Anticommutation bounds for Ising bonds with mixed axes in a field on a polyhedron of 12 quadrilaterals

With Pauli matrices X, Y, Z on 14 sites, H is the sum of
3XᵢXⱼ on i–j = 1–2, 2–3, 2–7
ZᵢZⱼ on i–j = 1–4, 1–8, 3–4, 3–6, 5–10, 5–14, 6–7, 7–8, 9–10, 9–12, 10–11, 11–12, 11–14, 12–13, 13–14
YᵢYⱼ on i–j = 4–5, 4–13, 5–6, 6–9, 8–9, 8–13
−2Zᵢ on every site
Bound its lowest eigenvalue E₀.

Bounds, including those on the stars' eigenvalues, are rounded outwards (lower ones down, upper ones up). Percentages come from the printed bounds.

The 38 terms alone give E₀ ≥ −3×3 − 21×1 − 14×2 = −58. If strings P anticommute in pairs, (Σ cP)² = Σ c². Split H into such groups, and add up their minima:
  3X₁X₂ − 2Z₁ ≥ −√13
  3X₂X₃ − 2Z₃ ≥ −√13
  3X₂X₇ − 2Z₇ ≥ −√13
  Y₄Y₅ − 2Z₄ ≥ −√5
  Y₄Y₁₃ − 2Z₁₃ ≥ −√5
  Y₅Y₆ − 2Z₅ ≥ −√5
  Y₆Y₉ − 2Z₆ ≥ −√5
  Y₈Y₉ − 2Z₉ ≥ −√5
  Y₈Y₁₃ − 2Z₈ ≥ −√5
  the 20 terms left, one by one, ≥ −25
So E₀ ≥ −3×√13 − 15×1 − 6×√5 − 5×2 ≥ −49.234.

Halving some terms between two groups does better:
  1.5X₁X₂ + Z₁Z₈ ≥ −√3.25
  1.5X₁X₂ − 2Z₁ ≥ −2.5
  1.5X₂X₃ + Z₃Z₄ ≥ −√3.25
  1.5X₂X₃ − 2Z₃ ≥ −2.5
  1.5X₂X₇ − 2Z₂ ≥ −2.5
  1.5X₂X₇ − 2Z₇ ≥ −2.5
  Z₁Z₄ + 0.5Y₄Y₁₃ ≥ −√1.25
  Z₅Z₁₀ + 0.5Y₅Y₆ ≥ −√1.25
  Z₅Z₁₄ + 0.5Y₅Y₆ ≥ −√1.25
  Z₆Z₇ + 0.5Y₆Y₉ ≥ −√1.25
  Z₇Z₈ + 0.5Y₈Y₁₃ ≥ −√1.25
  Z₁₃Z₁₄ + 0.5Y₄Y₁₃ ≥ −√1.25
  0.5Y₄Y₅ − 2Z₄ ≥ −√4.25
  0.5Y₄Y₅ − 2Z₅ ≥ −√4.25
  0.5Y₆Y₉ − 2Z₆ ≥ −√4.25
  0.5Y₈Y₉ − 2Z₈ ≥ −√4.25
  0.5Y₈Y₉ − 2Z₉ ≥ −√4.25
  0.5Y₈Y₁₃ − 2Z₁₃ ≥ −√4.25
  the 11 terms left, one by one, ≥ −15
So E₀ ≥ −2×√3.25 − 4×2.5 − 6×√1.25 − 7×1 − 6×√4.25 − 4×2 ≥ −47.684.

Or split H into stars, each with the field on a site and half of each of its bonds. Their lowest eigenvalues are at least −3.355 for {1,3,7}, −4.925 for {2}, −3.163 for {4,5,6,8,9,13} and −3.5 for {10,11,12,14}, so E₀ ≥ −47.968.

From above, take a stabilizer state with Z₄ = Z₅ = Z₆ = Z₈ = Z₉ = Z₁₁ = Z₁₃ = +1 and X₁X₂ = X₂X₃ = X₂X₇ = Z₅Z₁₀ = Z₅Z₁₄ = Z₉Z₁₂ = −1. Then Z₉Z₁₀ = Z₅Z₁₀·Z₅·Z₉ = −1, Z₁₀Z₁₁ = Z₅Z₁₀·Z₅·Z₁₁ = −1, Z₁₁Z₁₂ = Z₉Z₁₂·Z₉·Z₁₁ = −1, Z₁₁Z₁₄ = Z₅Z₁₄·Z₅·Z₁₁ = −1, Z₁₂Z₁₃ = Z₉Z₁₂·Z₉·Z₁₃ = −1, Z₁₃Z₁₄ = Z₅Z₁₄·Z₅·Z₁₃ = −1, Z₁₀ = Z₅Z₁₀·Z₅ = −1 (frustrated), Z₁₂ = Z₉Z₁₂·Z₉ = −1 (frustrated) and Z₁₄ = Z₅Z₁₄·Z₅ = −1 (frustrated). The other 16 terms average 0, as each anticommutes with one of these (Z₁Z₄ with X₁X₂, Z₁Z₈ with X₁X₂, Z₃Z₄ with X₂X₃, Z₃Z₆ with X₂X₃, Z₆Z₇ with X₂X₇, Z₇Z₈ with X₂X₇, Y₄Y₅ with Z₄, Y₄Y₁₃ with Z₄, …). So E₀ ≤ −3×3 − 7×2 − 9×1 + 3×2 = −26.

A Lanczos vector on 16,384 states certifies E₀ ≤ −26.75566. Relative to that upper bound, the groups are 78% off, the stars 79% and the stabilizer state 2.8%. A moment bound minimizes ⟨H⟩ requiring only ⟨O†O⟩ ≥ 0, for O in the span of 1 and:
  the 42 single Paulis (43 moments after symmetry): E₀ ≥ −34.778, 30% off
  the 38 terms, knowing only which anticommute (Lovász): E₀ ≥ −46.617, 74% off
  the terms, with their true products (125 moments): E₀ ≥ −28.313, 5.8% off
  + all strings on a site or bond (375 moments, 0.3 s): E₀ ≥ −26.778, 0.083% off
  + products of touching terms (684 moments, 1 s): E₀ ≥ −26.7621, 0.024% off
  + products of any two terms (4888 moments, 350 s): E₀ ≥ −26.7558, <0.001% off

Uncertified means of each type of term:
term | Lovász | last relaxation | a ground state
XX | −0.541 | −0.974 | −0.974
ZZ | −0.916 | −0.581 | −0.581
YY | −0.316 | −0.185 | −0.185
Z | 0.933 | 0.292 | 0.292